Bazley's bounds for two particles on a sphere, with inverse-quartic repulsion

Two spin-½ fermions on the surface of a sphere in ℝ³ have H = −½(∇₁² + ∇₂²) + V, with V = 8/r⁴ along the chord r, for unit radius. E is the second level of symmetry ³D°, whose states are functions of r times (x₁y₂ − x₂y₁)(z₁ + z₂) + (x₁z₂ − x₂z₁)(y₁ + y₂).

Bounds are rounded outwards (lower ones down, upper ones up). Gaps come from the printed numbers.

Write the state as f(r) times the free state with orbital momenta 1 and 2. On f, H = 4 + K + V, and means ⟨…⟩ have the weight r³(4 − r²)² on [0, 2]. Here Krᵏ = ¼k(k + 8) rᵏ − k(k + 2) rᵏ⁻², so Kr² = −8 + 5r². ⟨Krᵏ⟩ = 0 gives ⟨r²⟩ = 8/5, ⟨r⁴⟩ = 16/5, ⟨r⁶⟩ = 256/35 and ⟨r⁸⟩ = 128/7.

K has eigenfunctions f₀ = 1 and f₁ = 1 − (5/8)r², at 0 and 5, and ⟨f₁²⟩ = ⟨1 − (5/4)r² + (25/64)r⁴⟩ = 1 − 2 + 5/4 = 1/4. If P projects on the first n, Schwarz's inequality gives Bazley's V ≥ P(PV⁻¹P)⁻¹P. K plus this smaller operator is an n × n matrix with all other levels untouched, so its levels are lower bounds. V⁻¹ = r⁴/8 needs
⟨f₀|r⁴|f₀⟩ = ⟨r⁴⟩ = 16/5
⟨f₀|r⁴|f₁⟩ = ⟨r⁴ − (5/8)r⁶⟩ = 16/5 − 32/7 = −48/35
⟨f₁|r⁴|f₁⟩ = ⟨r⁴ − (5/4)r⁶ + (25/64)r⁸⟩ = 16/5 − 64/7 + 50/7 = 6/5.
Normalized, V⁻¹ ≈ [[0.4000, −0.3429], [−0.3429, 0.6000]], which is inverted before rounding.
For n = 2, inverting and adding K gives [[4.9000, 2.8000], [2.8000, 8.2667]], with second eigenvalue 6.58335 + √(1.68335² + 2.8000²) ≈ 9.850 < 12, so E − 4 ≥ 9.850.

Against the weight's r³, ⟨r⁻⁴⟩ diverges, so first-order theory gives no upper bound. Here are the bounds on E − 4, with gaps relative to V's shift of this level, about 6.23.
n | lower | below the final upper bound
2 | 9.850 | 22%
3 | 11.129 | 1.6%
4 | 11.142 | 1.4%
8 | 11.2269 | 0.027%
16 | 11.228546 | 0.00023%
32 | 11.2285605717 | 6.9×10⁻⁸%
Inner projections and Rayleigh–Ritz on 24 powers of r, odd ones included and the trial ones starting at r (0.26 s), give 11.22856057558 ≤ E − 4 ≤ 11.22856057600. Altogether 15.22856057558 ≤ E ≤ 15.22856057600.